²⁸Na in the d5/2–s1/2–d3/2 shell model with pairing and quadrupole forces

²⁸Na is modelled as three protons and nine neutrons outside an inert ¹⁶O core, in the finite basis of the orbits 0d5/2, 1s1/2 and 0d3/2 at ε = 0, 0.9 and 5.1 MeV. They interact only through isovector pairing of time-reversed states, with G = 0.8 MeV (so that a J = 0 pair in one orbit gains (j + ½)G), and the force −0.2 MeV·(r₁r₂/b²)² P₂(cos θ₁₂) between distinct nucleons, for oscillator orbitals of length b. Bound the ground-state energy E, the lowest of 6,116 levels.

After allowing for any numerical error, bounds are rounded outwards (lower ones down, upper ones up). Gaps come from the printed numbers, and each set of other percentages is rounded to sum to 100%, counting any unlisted rest.

Diagonal elements of the interaction V, in MeV:
d5/2–d5/2, J = 0…5: −2.96, −0.37, −0.06, 0.23, 0.28, −0.20
d5/2–s1/2, J = 2, 3: 0.08, −0.40 (T = 0) and −0.08, 0.40 (T = 1)
d5/2–d3/2, J = 1…4: −0.43, 0.15, 0.22, −0.20 (T = 0) and −0.35, −0.04, 0.40, −0.08 (T = 1)
s1/2–s1/2, J = 0, 1: −0.80, 0
s1/2–d3/2, J = 1, 2: −0.40, −0.08 (T = 0) and 0.40, 0.08 (T = 1)
d3/2–d3/2, J = 0…3: −2.09, −0.10, 0.29, −0.10
Between J = 0 pairs in d5/2, s1/2, d3/2, V ≈ [−2.96, −2.08, −2.13; −2.08, −0.80, −1.70; −2.13, −1.70, −2.09].

Average over all determinants of protons (d5/2)³, neutrons (d5/2)⁶ (s1/2)² (d3/2)¹. Pair counts times means of the unrounded V, isospin 0 then 1, are 10.5·(−0.080) + 25.5·(−0.048) for d5/2–d5/2, 3·(−0.200) + 15·0.200 for d5/2–s1/2, 1.5·(−0.035) + 7.5·0.035 for d5/2–d3/2, 1·(−0.800) for s1/2–s1/2 and 2·0.200 for s1/2–d3/2. With Σε = 6.9, this centroid gives E ≤ 7.05.

H is the sum over 66 pairs of V + (ε₁ + ε₂)/11, whose lowest eigenvalues, with their (J, T), are at least −5.767 (0, 1), −1.056 (1, 0), −0.820 (3, 0) and −0.698 (2, 1). So E ≥ 66·(−5.767) ≥ −380.63. By Yang's bound one pair state holds at most 12·14/(2·24) = 7/2 pairs, so filling the multiplets gives E ≥ (21/2)·(−5.767) + (21/2)·(−1.056) + (49/2)·(−0.820) + (41/2)·(−0.698) ≥ −106.05.

Minimizing ⟨H⟩ over two-body density matrices that obey necessary conditions gives a lower bound. Coupled to good angular momentum, the matrix has 63 entries, with ⟨T²⟩ ≥ 12. D, Q and G require ⟨O†O⟩ ≥ 0 for O = aa, a†a† and a†a, and T1 and T2 require ⟨O†O + OO†⟩ ≥ 0 for a†a†a† and a†a†a, in blocks labelled by the rank and isospin of O. Where a row's optimum clearly violates a block not yet imposed, one is named. The last row gives up isospin averaging, to fix exactly Z = 3 valence protons.
conditions | blocks, largest size | E ≥ | gap | violated eigenvalue | time
D | 10, 5 | −380.63 | 9333% | G(1, 0): −6.4 | 50 ms
DQ | 20, 5 | −377.11 | 9247% | G(1, 0): −5.0 | 90 ms
DG | 22, 8 | −10.48 | 327% | Q(3, 0): −0.15 | 0.1 s
DQG | 32, 8 | −9.18 | 295% | T1(1/2, 1/2): −0.28 | 0.1 s
+T1 | 45, 22 | −6.10 | 220% | T2(1/2, 1/2): −0.086 | 0.2 s
+T2 | 60, 66 | −3.45 | 155% | – | 2 s
+sharp Z | 64, 130 | −2.09 | 122% | – | 16 s
From above, Hartree–Fock (0.3 s) gives 5.66 and diagonalization (6,116 states, 0.9 s) gives 2.94. So −2.09 ≤ E ≤ 2.94 MeV, with the lower bound from the +sharp Z row, whose own certificate isn't printed. Gaps to that upper bound are shares of 4.11 MeV, the trial state's gain below the centroid.

In the trial state, the DQG certificate's squares make up its gap of 12.12 MeV (G 80%, D 12%, Q 8%). Of its 12 G blocks, these matter most. Listed, from unrounded values, are the lowest eigenvalue at the DQ optimum, the MeV lost if the block is dropped, its squares' value in the trial state, and the main transitions in its leading square (where that is well determined).
block | eigenvalue | loss | value | transitions
(1, 0) | −5.00 | 14 | 1.33 | 40% d5/2→d5/2, 33% d3/2→d5/2, 26% d3/2→d3/2
(3, 0) | −5.00 | 9.9 | 2.98 | 31% s1/2→d5/2, 25% d5/2→d5/2, 24% d5/2→s1/2
(2, 0) | −5.00 | 5.5 | 1.27 | 67% d3/2→d5/2, 13% d5/2→d5/2, 5% d3/2→s1/2
(5, 0) | −5.00 | 1.5 | 0.92 | 100% d5/2→d5/2
(4, 0) | −5.00 | 1.5 | 0.51 | 85% d3/2→d5/2, 14% d5/2→d3/2
(1, 1) | −1.33 | 0.48 | 1.64 | 48% d3/2→d5/2, 28% s1/2→s1/2, 11% d5/2→d5/2
(0, 0) | 6.00 | 0.16 | 0.30 | –
(2, 1) | −1.33 | 0.11 | 0.71 | 40% s1/2→d5/2, 27% d3/2→s1/2, 18% d3/2→d5/2

The orbits' occupations (uncertified), and the number of pairs in the fullest J = 0 isotriplet, with I the total spin:
optimum | d5/2 | s1/2 | d3/2 | pairs | ⟨I²⟩
DQ | 6.00 | 2.00 | 4.00 | 66.00 | −690.0
DQG | 6.75 | 2.02 | 3.23 | 3.41 | 0.0
+T1 | 7.64 | 2.13 | 2.23 | 3.19 | 0.0
+T2 | 8.03 | 2.31 | 1.66 | 2.79 | 0.7
Hartree–Fock | 8.68 | 2.22 | 1.10 | 1.69 | 13.0
diagonalization | 8.32 | 2.33 | 1.36 | 2.12 | 2.0

The lowest level of each of these spins, with the same H, has these two lower bounds and upper bound:
I | DQG | +T2, proton number fixed exactly | E ≤
0 | −9.18 | −2.09 | 4.92
1 | −9.06 | −1.84 | 2.94
2 | −8.83 | −1.32 | 3.07
3 | −8.47 | −0.47 | 3.16
4 | −7.99 | 0.76 | 3.12
5 | −7.37 | 2.43 | 6.53
6 | −6.55 | 4.51 | 6.69
These figures can't order I = 0, 2, 3, 4 or 5 against I = 1. Above the I = 1 level, I = 6 lies at 1.57 to 8.53 MeV.